Energy bounds for the spin-½ XX–Heisenberg chain with correlated random bonds

An infinite chain has spins Sₙ of length ½ (ħ = 1). A bond of type A adds SˣₙSˣₙ₊₁ + SʸₙSʸₙ₊₁ to H, and one of type B adds 0.5 Sₙ·Sₙ₊₁. The letters form a Markov chain: A follows A with probability 3/4, and follows B with probability 1/2. Bound the ground-state energy per site, e.

Bounds are rounded outwards (lower ones down, upper ones up). Gaps and percentages come from the printed numbers.

A and B have frequencies 2/3 and 1/3. Share each term equally among the windows of three spins that hold it. H is the sum of the windows' operators, so e is at least the mean of their lowest levels.

bonds | frequency | operator | lowest level
AA | 1/2 | 0.5 (Sˣ₁Sˣ₂ + Sʸ₁Sʸ₂) + 0.5 (Sˣ₂Sˣ₃ + Sʸ₂Sʸ₃) | −√2/4 ≈ −0.3536
AB | 1/6 | 0.5 (Sˣ₁Sˣ₂ + Sʸ₁Sʸ₂) + 0.25 S₂·S₃ | −0.3004
BA | 1/6 | 0.25 S₁·S₂ + 0.5 (Sˣ₂Sˣ₃ + Sʸ₂Sʸ₃) | −0.3004
BB | 1/6 | 0.25 S₁·S₂ + 0.25 S₂·S₃ | −0.25

So e ≥ −0.3186.

From above, cut the chain into blocks in symmetrized ground states, so that cut bonds average to zero. For example, open blocks have ground energies −0.500 for A, −0.375 for B, −1.118 for AAA, −0.995 for AAB, −1.046 for ABA, −0.925 for ABB, −0.873 for BAB and −0.808 for BBB. Cuts chosen from left to right, each after seeing the bonds of the longest allowed block and the next bond, give e ≤ −0.229 for blocks of up to 2 spins, −0.254 for 4, −0.264 for 6, −0.270 for 8 and −0.273 for 10.

In the optimized lower bounds below, each window may pass to the next any operator on their common spins, which can beat the shares printed above. A gap is the distance to −0.273, as a fraction of |e| ≈ 0.273.

spins | words | equal shares | gap | optimized | gap | time
3 | 4 | −0.3186 | 17% | −0.3186 | 17% | 0.09 s
4 | 8 | −0.338 | 24% | −0.318 | 16% | 0.4 s
5 | 16 | −0.308 | 13% | −0.300 | 9.9% | 1 s
6 | 32 | −0.316 | 16% | −0.299 | 9.5% | 10 s

Hence −0.299 ≤ e ≤ −0.273. The lower bound comes from the optimized windows of six spins in this table, by a separate certificate that is not printed. As an uncertified estimate, a matrix-product state on a typical sample of 1500 bonds has −0.285 per site, which suggests that roughly 46% of this gap is the upper bound's.